A sum of squares for eight Majorana fermions with six couplings

The γᵢ are Hermitian, with γᵢγⱼ + γⱼγᵢ = 2δᵢⱼ, and act on 16 states, of both fermion parities. A string is a Hermitian product such as iγ₁γ₂, and squares to 1. Enclose the lowest eigenvalue E₀ of
  H = 2iγ₁γ₆ + 3γ₁γ₂γ₄γ₆ − γ₁γ₂γ₄γ₇ − 2γ₁γ₃γ₅γ₇ − 3γ₂γ₃γ₄γ₆ + 2γ₅γ₆γ₇γ₈

Bounds are rounded outwards (lower ones down, upper ones up). Unless stated otherwise, percentages come from the rounded numbers as printed.

Giving each term its own lowest eigenvalue, E₀ ≥ −13. The aim is to write the energy as a constant plus squares A†A, whose means cannot be negative. Take
  A₁ = 5 − 2γ₂γ₃γ₄γ₅ − 3γ₁γ₃γ₆γ₇ + 4γ₁γ₃γ₆γ₈
    A₁² = 54 − 20γ₂γ₃γ₄γ₅ − 30γ₁γ₃γ₆γ₇ + 40γ₁γ₃γ₆γ₈
  A₂ = 3 − 8γ₂γ₃γ₄γ₆ − 3γ₁γ₃ − 2iγ₁γ₂γ₃γ₄ + γ₁γ₃γ₆γ₇ − 2γ₁γ₂γ₄γ₅γ₆γ₇ + 2γ₂γ₃γ₄γ₅γ₇γ₈
    A₂†A₂ = 95 − 48γ₂γ₃γ₄γ₆ + 6γ₁γ₃γ₆γ₇ + 48γ₁γ₂γ₄γ₆ + 32iγ₁γ₆ − 16γ₁γ₂γ₄γ₇ − 32γ₁γ₃γ₅γ₇ + 32γ₅γ₆γ₇γ₈ − 12iγ₂γ₄ + 4γ₂γ₃γ₄γ₅ − 8γ₁γ₃γ₆γ₈
Let W = A₁² + 5A₂†A₂, and compare it with the energy term by term:
operator | coefficient in W | in 80H
iγ₁γ₆ | 5·32 = 160 | 160
γ₁γ₂γ₄γ₆ | 5·48 = 240 | 240
γ₁γ₂γ₄γ₇ | 5·(−16) = −80 | −80
γ₁γ₃γ₅γ₇ | 5·(−32) = −160 | −160
γ₂γ₃γ₄γ₆ | 5·(−48) = −240 | −240
γ₅γ₆γ₇γ₈ | 5·32 = 160 | 160
γ₂γ₃γ₄γ₅ | −20 + 5·4 = 0 | 0
γ₁γ₃γ₆γ₇ | −30 + 5·6 = 0 | 0
γ₁γ₃γ₆γ₈ | 40 + 5·(−8) = 0 | 0
iγ₂γ₄ | 5·(−12) = −60 | 0
1 | 54 + 5·95 = 529 | 0
So 80H = W − 529 + 60iγ₂γ₄. As ⟨W⟩ ≥ 0 and no string's mean exceeds 1 in size, E₀ ≥ (−529 − 60)/80 = −7.3625.

For an upper bound, start from the uniform mixture with iγ₂γ₄ = iγ₁γ₆ = −1. With c = cos θ and s = sin θ, U = exp(iθG/2) has U†PU = cP + i·sPG if P anticommutes with G. Apply U in turn for
  G = iγ₁γ₃, c₁ = 15/17, s₁ = 8/17
  G = γ₁γ₅γ₇γ₈, c₂ = 12/13, s₂ = 5/13
  G = γ₃γ₅γ₆γ₇, c₃ = 24/25, s₃ = −7/25
Only products of the fixed strings have nonzero means in the starting state, so ⟨iγ₁γ₆⟩ = ⟨γ₁γ₂γ₄γ₆⟩ = −c₁c₂c₃ = −864/1105, ⟨γ₁γ₂γ₄γ₇⟩ = 0, ⟨γ₁γ₃γ₅γ₇⟩ = −c₁c₂s₃ = 252/1105, ⟨γ₂γ₃γ₄γ₆⟩ = s₁ = 8/17, ⟨γ₅γ₆γ₇γ₈⟩ = −c₁s₂c₃ = −72/221. This gives ⟨H⟩ = 2·(−864/1105) + 3·(−864/1105) − 2·(252/1105) − 3·(8/17) + 2·(−72/221) = −7104/1105 ≤ −6.4289.

Hence −7.3625 ≤ E₀ ≤ −6.4289, a gap of 15% of the trial energy's depth below the spectrum's mean (at 0). Numerically (uncertified) E₀ ≈ −7.3328, so the upper bound has 97% of the slack. Of the unrounded lower bound's slack in the ground state, in shares rounded to add up, the squares in turn hold 6%, 94%, and the leftover terms 0%.